Bound states of a network with three attractive vertices and four leads

The wires are AB, AD, BC, CI, DE, FG, FH, HK, IJ of length 1; DF, FI of length 2. Half-infinite leads start at F and I (three of them). A continuous ψ has the energy ∫ψ′² + Σαψ(vertex)², with α = −1 at A, D and J; α = 0 at E, F, G, I and K; α = 2 at B, C and H. Count the levels λ = −κ² below the continuum, and bound them.

Bounds on λ and κ are rounded outwards (lower ones down, upper ones up), and for the supersolution κ coth κℓ is rounded down and κ/sinh κℓ up. Percentages and factors come from the printed bounds, and are rounded up.

For given vertex values, named after the vertices, the least energy is approached with ψ linear on the wires and nearly constant on the leads:

A² + 4B² + 4C² + 3D²/2 + E² + 3F² + G² + 4H² + 5I²/2 + K² − 2AB − 2AD − 2BC − 2CI − 2DE − DF − 2FG − 2FH − FI − 2HK − 2IJ
= (E − D)² + (G − F)² + (K − H)² + 3(H − F/3)² + (A − B − D)² + 3(B − C/3 − D/3)² + (11/3)(C − D/11 − 3I/11)² − (19/22)(D + 11F/19 + 2I/19)² + (223/114)(F − 51I/223)² + (476/223)(I − 223J/476)² − (223/476)J².

With two negative squares, there are exactly two negative levels.

Cutting every wire at its midpoint lowers all levels, and forcing ψ = 0 at a vertex's neighbours raises the lowest. Either way, each attractive vertex is left at the centre of a star, whose κ solves one equation.

vertex | cut star | pinned star
A | κ[2 tanh(κ/2)] = 1, κ ≤ 1.044 | unbound: Σ1/ℓ = 2 ≥ 1
D | κ[2 tanh(κ/2) + tanh(κ)] = 1, κ ≤ 0.745 | unbound: Σ1/ℓ = 5/2 ≥ 1
J | κ[tanh(κ/2)] = 1, κ ≤ 1.544 | unbound: Σ1/ℓ = 1 ≥ 1

So λ₁ ≥ −2.39. No pinned star binds, though the network does.

For given vertex values, the least energy plus κ²∫ψ² is a quadratic form. Its matrix Q has the diagonal α + κ×(leads) + Σκ coth κℓ and the off-diagonals −κ/sinh κℓ. At κ = 0.73, (κ coth κℓ, κ/sinh κℓ) is (1.171, 0.917) for ℓ = 1; (0.813, 0.359) for ℓ = 2. Rounded down and applied to (5, 2, 3, 5, 4, 2, 2, 1, 10, 54, 1), Q gives

A: 1.342×5 − 0.917×(2 + 5) = 0.291
B: 4.342×2 − 0.917×(5 + 3) = 1.348
C: 4.342×3 − 0.917×(2 + 10) = 2.022
D: 2.155×5 − 0.917×(5 + 4) − 0.359×2 = 1.804
E: 1.171×4 − 0.917×5 = 0.099
F: 4.698×2 − 0.359×(5 + 10) − 0.917×(2 + 1) = 1.26
G: 1.171×2 − 0.917×2 = 0.508
H: 4.342×1 − 0.917×(2 + 1) = 1.591
I: 5.345×10 − 0.917×(3 + 54) − 0.359×2 = 0.463
J: 0.171×54 − 0.917×10 = 0.064
K: 1.171×1 − 0.917×1 = 0.254

Such a positive vector with no negative row (a supersolution) makes Q positive semidefinite, so λ₁ ≥ −0.5329. In general Q has one negative pivot for each level below −κ². Take the pivots from A to K.

At κ = 0.72 they are 1.33, 3.70, 4.11, 1.39, 0.562, 4.47, 0.978, 4.11, 5.05, 9.1×10⁻⁵, 0.804, and at 0.719 the negative one is J's −0.00060, so −0.5184 ≤ λ₁ ≤ −0.5169.
At κ = 0.527 they are 1.18, 3.41, 3.91, 0.896, 0.072, 1.12, 0.274, 0.926, −5.88, 0.246, 0.589, and at 0.526 the negative ones are H's −3.6 and K's −3.7, so −0.2778 ≤ λ₂ ≤ −0.2766.

Against those upper bounds, κ² of the deepest cut stars overstates the binding energies by at most a factor of 4.7 and a factor of 4.0, and the supersolution, with κ set just above the numerical ground state's, overstates the first by at most 3.1%.